O(3) quantum rotors on the zigzag chain

Each site of the infinite zigzag chain (short bonds join i to i + 1, and long bonds i to i + 2) has a unit vector n with 3 components, whose squared angular momentum L² has levels l(l + 1). A site has 2 short bonds and 2 long bonds.
H = ½ Σ L_i² − 4 Σ_short n_i·n_j − 2 Σ_long n_i·n_j.
Bound the ground-state energy per site, e.

Bounds are rounded outwards (lower ones down, upper ones up). Gaps come from the printed bounds.

Write the coupling as −6n·γn, where the matrix γ has 1/3 on short bonds and 1/6 on long bonds. Then −1 ≤ γ ≤ 1, and dropping L² gives e ≥ −6. Next give each bond the share |γ_ij| of its ends' kinetic energy. Its ground state is rotation invariant, and there it is |γ_ij| times the pendulum L² − 12 cos θ, with cos θ = n_i·n_j, which is tridiagonal on the zonal harmonics C_l, since cos θ C_l = ((l + 1)C_(l+1) + l C_(l−1))/(2l + 1). Its off-diagonal entries are negative, so putting any positive numbers in place of the C_l bounds it by the least ratio of a row's value to its C_l. Successive ratios C_l/C_(l−1) = 0.635, 0.415, 0.283, 0.202, 0.176, 1, 1, … give at least −7.62. The shares add up to ½ per site, so e ≥ −3.810.

Completing a square gives L_i² ≥ div F_i − F_i² for any tangent field F_i. For a matrix B = b(γ), let F_i be the part of (Bn)_i tangent to the sphere, and s = n_i·(Bn)_i. Then L_i² ≥ 2(B_ii − s) + s² − (Bn)_i², and s² − 2s ≥ −1. What is left of H is a quadratic form in unit vectors, which its extreme eigenvalue bounds, so
e ≥ tr b − 1/2 − ½ max(b² + 12γ),
with the trace taken per site and the maximum over −1 ≤ γ ≤ 1. Closed walks, with steps u = 1/3 and v = 1/6, give tr γ² = 2u² + 2v² = 5/18, tr γ³ = 6u²v = 1/9, tr γ⁴ = 6u⁴ + 24u²v² + 6v⁴ = 11/72, tr γ⁵ = 40u⁴v + 60u²v³ = 55/486 and tr γ⁶ = 20u⁶ + 210u⁴v² + 180u²v⁴ + 20v⁶ ≈ 0.115, while tr γ = 0.
b = 2.74 − 2.19γ has tr b = 2.74 and b² + 12γ = 7.5076 − 0.0012γ + 4.7961γ² ≤ 12.305, so e ≥ −3.913.
b = 3.42 − 2.1γ − 1.04γ² has tr b ≈ 3.13111 and b² + 12γ = 11.6964 − 2.364γ − 2.7036γ² + 4.368γ³ + 1.0816γ⁴ ≤ 12.079, so e ≥ −3.409.
b = 3.46 − 1.86γ − 0.9γ² − 0.48γ³ has tr b ≈ 3.15667 and b² + 12γ = 11.9716 − 0.8712γ − 2.7684γ² + 0.0264γ³ + 2.5956γ⁴ + 0.864γ⁵ + 0.2304γ⁶ ≤ 12.049, so e ≥ −3.368.
The spherical model's b = √(12 − 12γ) has tr b ≥ 3.2371 by Gauss quadrature, so e ≥ −3.263, which is the spin-wave energy less 1/2.

From above, independent rotors with |ψ|² = exp(κ cos θ) have ⟨cos θ⟩ = m(κ) = coth κ − 1/κ and energy ¼κm − 6m². At κ = 6.4, m = 0.8438 and e ≤ −2.921. The bound from a Jastrow state, |ψ|² = exp(−0.41 × potential energy), is only −1.055. If |ψ|² is the distribution of the directions of correlated Gaussian vectors, the bound is only −2.357.

The table collects the lower bounds, by the degree of b. Gaps to −2.921 are relative to the best trial state's |e|, 2.921.
method | e ≥ | gap | seconds
single bonds | −3.810 | 30% | –
degree 1 | −3.913 | 34% | 0.007
degree 2 | −3.409 | 17% | 0.007
degree 3 | −3.368 | 15% | 0.009
degree 5 | −3.302 | 13% | 0.02
degree 8 | −3.277 | 12% | 0.08
square root | −3.263 | 12% | 0.1
So −3.263 ≤ e ≤ −2.921. Second-order perturbation theory gives −(16 + 4)/6 ≈ −3.333, below the proved floor. Spin waves give −6 + 3.237 ≈ −2.76, above a trial state.

With the coupling scaled, and the better lower bound's gap relative to the size of the upper bound:
factor | e ≥ (bonds) | e ≥ (square root) | e ≤ | state | gap
1/8 | −0.169 | −0.098 | −0.046 | Jastrow | 113%
1/4 | −0.548 | −0.381 | −0.192 | Gaussian | 98%
1/2 | −1.533 | −1.211 | −0.943 | product | 28%
2 | −8.80 | −7.93 | −7.48 | product | 6.0%
4 | −19.38 | −18.03 | −17.44 | product | 3.4%
16 | −86.49 | −83.56 | −82.52 | product | 1.3%